Ground-state conditions that use the Hamiltonian: 10 electrons in 7 orbitals of nitric acid with its O1–N bond stretched to 1.95 Å

Nitric acid (HNO₃, SMILES O[N+](=O)[O-], with its heavy atoms numbered from the left), with its O1–N bond stretched from 1.39 to 1.95 Å. Bond lengths in Å: N–O3 1.18; O1–H 0.97. We keep 10 electrons in 7 localized RHF/6-31G orbitals, and freeze the other 22. Filled in the mean field: 1 = σ(O1–H), 2 = sp(O1), 3 = σ(O1–N), 4 = π(N–O3), 5 = p(O1). Empty: 6 = σ*(O1–N), 7 = σ*(O1–H).

H = Σ h_pq E_pq + ½ Σ (pq|rs)(E_pq E_rs − δ_qr E_ps), where E_pq = a_p†a_q + b_p†b_q, and a and b annihilate up and down electrons. Our bounds are for this finite model, defined by these rounded integrals, with h_pq = h_qp, (pq|rs) = (qp|rs) = (rs|pq) and all others zero. Repulsion integrals under 10 were replaced by their mean field. All energies are in millihartree.
h11 = −5533, h22 = −5652, h33 = −4693, h44 = −3183, h55 = −5291, h66 = −4313, h77 = −3924, h12 = −411, h13 = −101, h16 = −37, h17 = −893, h23 = −128, h26 = −116, h27 = 27, h36 = −710, h37 = 70, h45 = −16, h67 = 72
(11|11) = 844, (11|22) = 576, (11|33) = 442, (11|44) = 206, (11|55) = 655, (11|66) = 448, (11|77) = 700, (22|22) = 891, (22|33) = 484, (22|44) = 200, (22|55) = 738, (22|66) = 498, (22|77) = 509, (33|33) = 593, (33|44) = 338, (33|55) = 474, (33|66) = 536, (33|77) = 379, (44|44) = 624, (44|55) = 208, (44|66) = 350, (44|77) = 193, (55|55) = 778, (55|66) = 483, (55|77) = 545, (66|66) = 529, (66|77) = 383, (77|77) = 664
(12|12) = 24, (13|13) = 27, (15|15) = 61, (16|16) = 29, (17|17) = 178, (23|23) = 45, (25|25) = 119, (26|26) = 57, (27|27) = 40, (35|35) = 18, (36|36) = 190, (37|37) = 12, (56|56) = 20, (57|57) = 24, (67|67) = 15
(11|12) = 42, (11|17) = 100, (11|27) = 54, (11|36) = 161, (11|37) = 11, (11|67) = −14, (22|17) = 166, (22|27) = −65, (22|36) = 185, (22|37) = −27, (22|67) = −38, (33|12) = 15, (33|13) = 26, (33|16) = 18, (33|17) = 86, (33|23) = 28, (33|26) = 39, (33|27) = −11, (33|36) = −46, (33|37) = −12, (44|13) = 14, (44|26) = 19, (44|36) = −95, (55|12) = 39, (55|17) = 171, (55|36) = 173, (55|37) = −12, (55|67) = −22, (66|12) = 19, (66|13) = 17, (66|16) = 12, (66|17) = 101, (66|23) = 15, (66|26) = 27, (66|36) = −11, (66|37) = −12, (77|12) = 16, (77|13) = −18, (77|17) = 13, (77|27) = 47, (77|36) = 126, (77|37) = 14, (77|67) = −16
(12|17) = 28, (12|27) = 21, (12|36) = 15, (13|16) = 27, (13|17) = 13, (13|23) = 19, (13|26) = 22, (13|67) = 14, (15|25) = 51, (15|57) = 31, (16|23) = 20, (16|26) = 23, (16|37) = 12, (16|67) = 16, (17|27) = −18, (17|36) = 61, (17|37) = −18, (23|26) = 49, (23|27) = −13, (25|35) = 10, (25|57) = 21, (26|27) = −17, (26|36) = −10, (26|67) = 10, (35|56) = 18, (36|67) = −11, (37|67) = 11

We want to raise a lower bound on the energy E of the lowest singlet by using that it is an eigenstate, and not just any state. The variational 2-RDM (two-electron reduced density matrix) lower bound, or bootstrap, is a semidefinite program. Its unknowns are the one- and two-body moments (expectation values), and it minimizes ⟨H⟩ under conditions that the true state meets. The moments that it finds, the minimizer, need not be those of any state. They can be taken real, and averaged over spin rotations and the changes of orbitals' signs that leave H unchanged. They obey the sum rules ⟨N⟩ = 10, ⟨E_pq N⟩ = 10⟨E_pq⟩ and ⟨S²⟩ = 0, with ⟨b_p†a_q S₊⟩ = 0 since S₊ = Σ a_p†b_p annihilates a singlet. The usual conditions are ⟨O†O⟩ ≥ 0 for every O that removes two electrons (the P condition), adds two (Q) or moves one (G), and each splits into a singlet and a triplet block by the spin of O. We first tried the removal, attachment and spin-flip conditions below on top of P, Q and G, with thresholds just under the exact ones, but together they closed under 1% of the gap. So, to give them more to do, we start with Q alone. At each step we try further conditions, going on to larger ones, up to a limit, if none gains much. We shortlist them by their results, and from that list keep the cheapest that gains at least two thirds as much as the best.

For orbital 1, say, α1 = a1†a1, β1 = b1†b1, α1′ = 1 − α1, n1 = E11, m1 = 2 − n1, S1 is its spin, and z1, s1 and d1 project on zero, single and double occupation. A configuration lists the number of electrons in each orbital. The upper bound comes from a trial state, here the lowest singlet eigenvector, at −28348.041. Its main configurations, with their weights rounded down, are 2222200 93.3%, 2202220 4.5%, 0222202 0.77%, 2112220 0.34%, 1212211 0.26%, 1122202 0.13%. Numbers are computed in floating point unless they are called proved. Proved bounds are rounded outwards. Unproved energies and gains can be off by 1 in their last digit, as we round them so that they add up. Working uses the printed numbers, an expectation value given without working uses the unrounded moments, and a 0 may be a small number rounded.

If O takes the state into sectors whose energies are all at least E + Δ, then ⟨O†[H, O]⟩ ≥ Δ⟨O†O⟩. With O a combination of single annihilators (removal) or creators (attachment), this is a matrix condition on the two-body moments, as in the extended Koopmans theorem. For spin flips, O is a combination of the a_p†b_q, and we add the same inequality for O†, which cancels the three-body terms.

We need proved thresholds Δ. The trial state proves E ≤ −28348.040, and P, Q and G prove these bounds on the neighbouring sectors, all rounded outwards.
Removing an electron gives a doublet, at least −27873.446. So removal energies are at least −27873.446 − (−28348.040) ≥ 474.
Adding an electron gives a doublet, at least −28311.789. So attachment energies are at least −28311.789 − (−28348.040) ≥ 36.
Flipping a spin gives a triplet, at least −28280.336. So spin-flip energies are at least −28280.336 − (−28348.040) ≥ 67.

Step 1. Q alone gives −28833.091, which leaves a gap of 485.050. We show a few of the moments, rounded, in units of 10⁻³. We mostly pick ones that differ a lot from the trial state's, or that a test below depends on.
moment | meaning | trial state | minimizer
d6 | σ*(O1–N) doubly occupied | 51 | −758
d7 | σ*(O1–H) doubly occupied | 11 | −956
n6 | electrons in σ*(O1–N) | 107 | 224
m1n7 | holes in σ(O1–H) times electrons in σ*(O1–H) | 39 | 42
S6·S7 | spin correlation of σ*(O1–N) and σ*(O1–H) | −2 | −1302
E63 | an electron from σ(O1–N) to σ*(O1–N) | 22 | 581
E71E63 | electrons from σ(O1–H) to σ*(O1–H) and from σ(O1–N) to σ*(O1–N) | −87 | −554
Against the trial state, the minimizer changes the terms of H that move no electrons by −344.42. Among the others, it saves most on moving an electron from σ(O1–N) to σ*(O1–N) (−170.58), then two electrons from σ(O1–H) and σ(O1–N) to σ*(O1–N) and σ*(O1–H) (−56.82).

The largest Δ at which each condition holds in the trial state is 562 for removal, 54 for attachment and 78 for spin flips, and in the minimizer 379, 177 and −11. That leaves out the eigenvectors of the right-hand side's matrix with eigenvalues under 0.0001.

At each step we search separately for broken removal, attachment and spin-flip inequalities, and reserve up to two numbered tests for them in this step, and up to one in each later step, even if other kinds of test promise more. To find the other numbered tests, we scan thousands of simple inequalities at the minimizer, and pick a few that it breaks, favouring short ones with a large estimated gain.

(1) This tests the energy of flipping a spin in σ*(O1–H), with O = a7†b7. We write out the commutator's largest terms, with the moments as plain numbers, and add the others last.
⟨[O†, [H, O]]⟩ = ⟨40 S6·S7 − 61 E71E63 − (88/3) E73E67 − 101 E71n6 + 86 E71m3 − (44/3) E63n7 + 16 E76n7 + …⟩ = 40(−1.3016) − 61(−0.5541) − (88/3)(−0.5766) − 101(−0.1644) + 86(−0.1838) − (44/3)(−0.5886) + 16(0.3087) + 1.41 ≈ 14.43
⟨O†O + OO†⟩ = ⟨n7 − 2 d7⟩ = 1.9395
With Δ = 67, ⟨[O†, [H, O]]⟩ − Δ⟨O†O + OO†⟩ = 14.43 − 67(1.9395) ≈ −115.52, which is impossible. The trial state gives 4.

(2) This tests the energy of removing an electron from p(O1), with O = b5.
⟨O†[H, O]⟩ = ⟨561 − 328 E63 − 473 n6 + 465 m3 − 533 n7 + 624.5 m1 + 678.5 m2 + …⟩ = 561 − 328(0.5806) − 473(0.2236) + 465(0.2146) − 533(0.0273) + 624.5(0.0211) + 678.5(0.015) + 5.77 ≈ 379.16
⟨O†O⟩ = ⟨1 − ½ m5⟩ = 0.9999
With Δ = 474, ⟨O†[H, O]⟩ − Δ⟨O†O⟩ = 379.16 − 474(0.9999) ≈ −94.79, which is impossible. The trial state gives 90.49. Mixing in 94.79/185.28 ≈ 51% of the trial state would repair it, so alone it can close at most that much of the gap.

(3) X = α7 + β7 − α1′ takes integer values, so X(X − 1) ≥ 0.
⟨½X(X − 1)⟩ = ⟨α1′ − α1′α7 − α1′β7 + α7β7⟩ = 11 − 11 − 11 + (−956) = −967, which is impossible. The trial state gives 1.8.

We can ask that a few orbitals have a positive reduced density matrix, with only the electron numbers and spins that the other orbitals can complete. Its higher moments are new unknowns, shared with any other condition on those orbitals.
A condition's cost is its number of Lagrange multipliers: one for an equation or inequality, and r(r + 1)/2 for each spin block with r rows, which makes 3724 for P, Q and G. Its least eigenvalue is that of its matrix at the current minimizer, in the moments' units, with a row for each distinct product of operators. Its gain is the rise in the bound when we add it and solve again. A density matrix has a row for each allowed state. Higher moments are chosen to make the least eigenvalue as large as possible, even where kept conditions share them.
To search for good orbitals for a type of condition, we estimate the gains of many choices, solve with up to three of the most promising, and list the best. Other candidates may just take the orbitals of a numbered test. In all we solve with 13 conditions, and list 12. From a long list like this one we also drop some at random, but never the best of all.
condition | cost | least eigenvalue | gain
(1) alone | 1 | – | 105.752
(2) alone | 1 | – | 24.301
density matrix of {1,7} | 15 | −242 | 321.356
attachment energies ≥ 36 | 28 | – | 0.000
removal energies ≥ 474 | 28 | – | 24.806
(3) for every choice of orbitals | 42 | – | 301.416
triplet P | 231 | 0 | 0.000
density matrices of {2,6,7}, {3,4,6} and {3,6,7} | 273 | −146 | 417.959
singlet P | 406 | −978 | 419.483
spin-flip energies ≥ 67 | 1225 | – | 324.664
triplet G | 1225 | −989 | 423.122
singlet G | 1225 | −1977 | 477.510
We keep the density matrix of {1,7}, and the gap falls to 163.694.

Step 2.
moment | meaning | trial state | minimizer
n7 | electrons in σ*(O1–H) | 25 | 97
m3n7 | holes in σ(O1–N) times electrons in σ*(O1–H) | 6 | 136
E63 | an electron from σ(O1–N) to σ*(O1–N) | 22 | 186
E76² | a pair from σ*(O1–N) to σ*(O1–H) | 5 | −1814
E76n7 | an electron from σ*(O1–N) to σ*(O1–H), times electrons in σ*(O1–H) | −1 | 1162
With K = n6 + n7 electrons excited, ⟨K(K − 1)⟩/⟨K⟩ would be 1 for double excitations alone. It is 1.03 in the trial state and 1.65 in the minimizer, whose excitations come in larger bunches.

(4) This tests the energy of flipping a spin in σ*(O1–N) and σ*(O1–H), with O = a6†b6 + a6†b7 + a7†b6.
⟨[O†, [H, O]]⟩ = ⟨411 E76² − 263 E76n7 + 144 n6E76 + 178 E73² − 178 E63² + 394 n6 + 211 E63E67 + …⟩ = 411(−1.8143) − 263(1.1616) + 144(−1.1248) + 178(0.5073) − 178(−0.5009) + 394(0.1701) + 211(0.2892) + 332.74 ≈ −572.91
⟨O†O + OO†⟩ = ⟨2 n6 + n7 − 2 d6 − n6n7 + (4/3) S6·S7 + 2 E76 − 4 n6E76 − 2 E76²⟩ = 8.3533
With Δ = 67, ⟨[O†, [H, O]]⟩ − Δ⟨O†O + OO†⟩ = −572.91 − 67(8.3533) ≈ −1132.58, which is impossible. The trial state gives 124.82.

(5) An orbital that is empty or doubly occupied acts as a spin ½ (Anderson's pseudospin), which adding a pair flips. W = ¼[(n6 − 1)(n7 − 1) − (E67² + E76²)] is a product of the pseudospins of σ*(O1–N) and σ*(O1–H). It is ¼ or −¾ if neither is singly occupied, and otherwise 0. So W ≤ ¼(1 − s6).
⟨¼(1 − s6) − W⟩ = ⟨¼ n7 + ½ d6 − ¼ n6n7 + ½ E76²⟩ = ¼(97) + ½(68) − ¼(129) + ½(−1814) = −881, which is impossible. The trial state gives 33.

The stability condition is ⟨[O†, [H, O]]⟩ ≥ 0 for every combination O of the E_pq, which keeps N and S and so can't lower the energy.
We solve with 14 conditions, and list 12.
condition | cost | least eigenvalue | gain
(4) alone | 1 | – | 18.543
(5) alone | 1 | – | 16.196
density matrix of {6,7} | 15 | −445 | 36.964
attachment energies ≥ 36 | 28 | – | 0.048
removal energies ≥ 474 | 28 | – | 0.050
triplet P | 231 | 0.01 | 0.000
density matrices of {1,6,7}, {2,6,7} and {3,6,7} | 273 | −137 | 121.541
singlet P | 406 | −900 | 99.332
triplet G | 1225 | −927 | 101.766
singlet G | 1225 | −1726 | 156.911
spin-flip energies ≥ 67 | 1225 | – | 34.502
stability condition | 1225 | – | 3.178
The last addition has cut the gain of removal energies ≥ 474 from 24.806 to 0.050. We keep the density matrices of {1,6,7}, {2,6,7} and {3,6,7}, and the gap falls to 42.153.

Step 3.
moment | meaning | trial state | minimizer
m1 | holes in σ(O1–H) | 22 | 71
m4 | holes in π(N–O3) | 0 | 8
n6 | electrons in σ*(O1–N) | 107 | 194
E71E36 | electrons from σ(O1–H) to σ*(O1–H) and from σ*(O1–N) to σ(O1–N) | 26 | −137
E71E63 | electrons from σ(O1–H) to σ*(O1–H) and from σ(O1–N) to σ*(O1–N) | −87 | −416
⟨K(K − 1)⟩/⟨K⟩ is 1.37, against 1.03 in the trial state.

(6) This tests the energy of adding an electron to π(N–O3), with O = a4†.
⟨O†[H, O]⟩ = ⟨175 m4n6 − 327.5 m4 − 104 m4m5 − 100 m2m4 − 103 m1m4 + 8 E54 + 19 E62m4 + …⟩ = 175(0.0162) − 327.5(0.0082) − 104(0.0035) − 100(0.0028) − 103(0.0018) + 8(0.0017) + 19(−0.0003) + 0.01 ≈ −0.66
⟨O†O⟩ = ⟨½ m4⟩ = 0.0041
With Δ = 36, ⟨O†[H, O]⟩ − Δ⟨O†O⟩ = −0.66 − 36(0.0041) ≈ −0.81, which is impossible. The trial state gives 0.

Erdahl's T1 condition is ⟨O†O + OO†⟩ ≥ 0 for any sum O of products of three annihilators. The three-body terms cancel.
(7) This tests the amplitude for moving a pair from σ(O1–N) to σ*(O1–N) with the T1 operators u = a1a6b6, v = a3b6a7, w = b3a6a7 and x = a1a3b3, writing (u,v) for ⟨u†v + vu†⟩.
(u,u) = ⟨α1α6β6 + α1′α6′β6′⟩ = ⟨α1′ − α1′α6 − α1′β6 + α6β6⟩ = 35 − 18 − 16 + 88 = 89
(v,v) = ⟨α3β6α7 + α3′β6′α7′⟩ = ⟨α3′ − α3′β6 − α3′α7 + β6α7⟩ = 78 − 77 − 13 + 19 = 7
(w,w) = ⟨β3α6α7 + β3′α6′α7′⟩ = ⟨β3′ − β3′α6 − β3′α7 + α6α7⟩ = 78 − 77 − 7 + 15 = 9
(x,x) = ⟨α1α3β3 + α1′α3′β3′⟩ = ⟨1 − α1′ − α3′ − β3′ + α1′α3′ + α1′β3′ + α3′β3′⟩ = 1000 − 35 − 78 − 78 + 11 + 15 + 65 = 900
(u,v) = ⟨−a3†a7†a6a1⟩ = −33
(u,w) = ⟨−a7†b3†b6a1⟩ = 36
(u,x) = ⟨a6†b6†b3a3⟩ = −239
(v,w) = ⟨−a3†b6†b3a6⟩ = 0
(v,x) = ⟨a7†b6†b3a1⟩ = −109
(w,x) = ⟨a6†a7†a3a1⟩ = 99
For O = 3u + 3v − 3w + x, (O,O) = 9(89) + 9(7) + 9(9) + 900 + 18(−33) − 18(36) + 6(−239) − 18(0) + 6(−109) − 6(99) = −2079, which is impossible. The trial state gives 240.

T2 is like T1, but for products of a creator followed by two annihilators. Braces limit O to some orbitals. Three sets in braces give the orbitals for each of O's three factors.
We solve with 13 conditions, and list 11.
condition | cost | least eigenvalue | gain
(6) alone | 1 | – | 0.925
(7) with any coefficients | 10 | −79 | 21.025
attachment energies ≥ 36 | 28 | – | 0.931
removal energies ≥ 474 | 28 | – | 0.000
T1 on {1,3,6,7} | 220 | −87 | 26.721
triplet P | 231 | 2.0 | 0.000
T2 on {2,3,6,7}†{7}{1,3,6} | 378 | −121 | 26.497
singlet P | 406 | −15 | 3.245
singlet G | 1225 | −197 | 38.950
triplet G | 1225 | −15 | 7.026
spin-flip energies ≥ 67 | 1225 | – | 1.169
The last addition has raised the gain of attachment energies ≥ 36 from 0.048 to 0.931. We keep T1 on {1,3,6,7}, and the gap falls to 15.432.

Step 4.
moment | meaning | trial state | minimizer
m4 | holes in π(N–O3) | 0 | 27
n6 | electrons in σ*(O1–N) | 107 | 174
S5·S6 | spin correlation of p(O1) and σ*(O1–N) | 0 | −24
S5·S7 | spin correlation of p(O1) and σ*(O1–H) | 0 | 11
E71E63 | electrons from σ(O1–H) to σ*(O1–H) and from σ(O1–N) to σ*(O1–N) | −87 | −224
Against the trial state, the minimizer changes the terms of H that move no electrons by +37.05. Among the others, it saves most on moving two electrons from σ(O1–H) and σ(O1–N) to σ*(O1–N) and σ*(O1–H) (−14.57), then an electron from σ(O1–H) to sp(O1) (−9.82), then an electron from σ(O1–N) to σ*(O1–N) (−8.35).
⟨K(K − 1)⟩/⟨K⟩ is 1.22, against 1.03 in the trial state.

(8) This tests the energy of flipping a spin in π(N–O3), with O = a4†b4.
⟨[O†, [H, O]]⟩ = ⟨16 E54⟩ = 16(0.009) ≈ 0.14
⟨O†O + OO†⟩ = ⟨m4 − 2 z4⟩ = 0.0273
With Δ = 67, ⟨[O†, [H, O]]⟩ − Δ⟨O†O + OO†⟩ = 0.14 − 67(0.0273) ≈ −1.69, which is impossible. The trial state gives 0.

(9) W = S5·S6 − 2 S5·S7 vanishes unless p(O1) has an unpaired electron. If only orbital 6 has one too, W ≥ −¾, and if only 7 has, W ≥ −½. If both have, W is −¼ in the quartet and ¼ ± ½√7 in the doublets. So, rounding down, W ≥ −(9/8) s5.
⟨(9/8) s5 + S5·S6 − 2 S5·S7⟩ = (9/8)(26) + (−24) − 2(11) = −16.75, which is impossible. The trial state gives 0.

We solve with 13 conditions, and list 12.
condition | cost | least eigenvalue | gain
(8) alone | 1 | – | 2.774
(9) alone | 1 | – | 0.227
attachment energies ≥ 36 | 28 | – | 2.938
removal energies ≥ 474 | 28 | – | 0.000
density matrix of {5,6,7} | 91 | −1.3 | 0.966
triplet P | 231 | 3.6 | 0.000
density matrices of {1,4,7}, {2,4,7} and {4,5,7} | 273 | −1.7 | 2.060
T2 on {4,5,7}†{1,5}{1,7} | 276 | −12 | 1.230
singlet P | 406 | −16 | 1.618
singlet G | 1225 | −46 | 12.327
triplet G | 1225 | −11 | 3.179
spin-flip energies ≥ 67 | 1225 | – | 2.779
The last addition has raised the gain of attachment energies ≥ 36 from 0.931 to 2.938. We keep singlet G, and the gap falls to 3.105.

Step 5. The unit is now 10⁻⁵.
moment | meaning | trial state | minimizer
m5 | holes in p(O1) | 107 | 547
z5 | p(O1) empty | 54 | 175
m1n7 | holes in σ(O1–H) times electrons in σ*(O1–H) | 3930 | 4215
S5·S6 | spin correlation of p(O1) and σ*(O1–N) | 0 | −187
E21 | an electron from σ(O1–H) to sp(O1) | 791 | 1031

(10) This tests the amplitude for moving a pair from σ(O1–H) to σ*(O1–H) with the T1 operators u = a1a7b7, v = a2a7b7, w = a1b1a2 and x = a1a2b2.
(u,u) = ⟨α1α7β7 + α1′α7′β7′⟩ = ⟨α1′ − α1′α7 − α1′β7 + α7β7⟩ = 133
(v,v) = ⟨α2α7β7 + α2′α7′β7′⟩ = ⟨α2′ − α2′α7 − α2′β7 + α7β7⟩ = 1164
(w,w) = ⟨α1β1α2 + α1′β1′α2′⟩ = ⟨1 − α1′ − β1′ − α2′ + α1′β1′ + α1′α2′ + β1′α2′⟩ = 98062
(x,x) = ⟨α1α2β2 + α1′α2′β2′⟩ = ⟨1 − α1′ − α2′ − β2′ + α1′α2′ + α1′β2′ + α2′β2′⟩ = 98014
(u,v) = ⟨−a2†a1 + a2†a1α7 + a2†a1β7⟩ = 186
(u,w) = ⟨−a7†b7†b1a2⟩ = −3176
(u,x) = ⟨a7†b7†b2a2⟩ = −2995
(v,w) = ⟨a7†b7†b1a1⟩ = −9325
(v,x) = ⟨−a7†b7†b2a1⟩ = −3176
(w,x) = ⟨−b2†b1 + b2†b1α1′ + b2†b1α2′⟩ = −157
For O = 20u + 12v + 2w + x, (O,O) = 400(133) + 144(1164) + 4(98062) + 98014 + 480(186) + 80(−3176) + 40(−2995) + 48(−9325) + 24(−3176) + 4(−157) = −97974, which is impossible. The trial state gives 70235. So alone it can close at most 97974/168209 ≈ 58% of the gap.

(11) X = β5′ + α6 − α5′ takes integer values, so X(X − 1) ≥ 0.
⟨½X(X − 1)⟩ = ⟨α5′ − α5′β5′ − α5′α6 + β5′α6⟩ = 273 − 175 − 270 + 146 = −26, which is impossible. The trial state gives 0.1.

Doublet or quartet limits O to that spin.
We solve with 29 conditions, and list 14.
condition | cost | least eigenvalue | gain
(10) alone | 1 | – | 0.173
(11) alone | 1 | – | 0.015
density matrix of {5,6} | 15 | −6.6 | 0.015
attachment energies ≥ 36 | 28 | – | 0.000
removal energies ≥ 474 | 28 | – | 0.000
(10) for every choice of orbitals | 210 | – | 0.173
triplet P | 231 | 69 | 0.000
density matrices of {1,2,3}, {1,2,7}, {3,5,6} and {5,6,7} | 364 | −19 | 0.981
singlet P | 406 | −532 | 0.772
quartet T2 on {1,2,6,7}†{1,3,6,7}{2,3,6,7} | 820 | −244 | 1.618
density matrices of {1,2,5,7} and {1,2,6,7} | 1014 | −21 | 1.685
triplet G | 1225 | −330 | 0.583
spin-flip energies ≥ 67 | 1225 | – | 0.002
T1 on {1,2,3,5,6,7} | 2695 | −549 | 1.597
We keep quartet T2 on {1,2,6,7}†{1,3,6,7}{2,3,6,7}, and the gap falls to 1.487.

How much does the threshold matter? The least spin-flip energy, from the sectors' lowest eigenvalues, is 73.1. We impose the spin-flip condition with several thresholds, valid or not.
Δ | bound at the start | with our other additions
−133 | −28833.080 | −28349.528
67 | −28508.427 | −28349.513
83 | −28497.058 | −28349.473
128 | −28464.339 | −28306.931
178 | −28307.574 | over 100 above the trial state
From Δ = 128 on, a result lies above the trial state's −28348.041. So a threshold that is only guessed can give a false bound.

T2′ extends T2 by letting each of its two squares add its own single annihilators, on any of the same orbitals, to O.
Our five additions cost 2553. Leaving out each addition in turn would lose 0.000, 0.064, 0.006, 10.266 and 1.618. So the density matrix of {1,7} could now be dropped. For comparison, P, Q and G leave 2.719 alone, or 0.046 with all of T2′.

For the conditions that we kept, the Lagrange multipliers write H as a constant plus terms with nonnegative expectation values (a sum-of-squares certificate, too long to print). Rounding them and the trial state, checking in exact arithmetic and rounding the result outwards proves −28349.529 ≤ E ≤ −28348.040.
Evaluating the certificate in the trial state shows where the remaining gap is, rounded so as to add up: 0.449 in Q, 0.142 in the density matrices of {1,6,7}, {2,6,7} and {3,6,7}, 0.043 in T1 on {1,3,6,7}, 0.560 in singlet G and 0.293 in quartet T2 on {1,2,6,7}†{1,3,6,7}{2,3,6,7}. The other condition has under 0.001.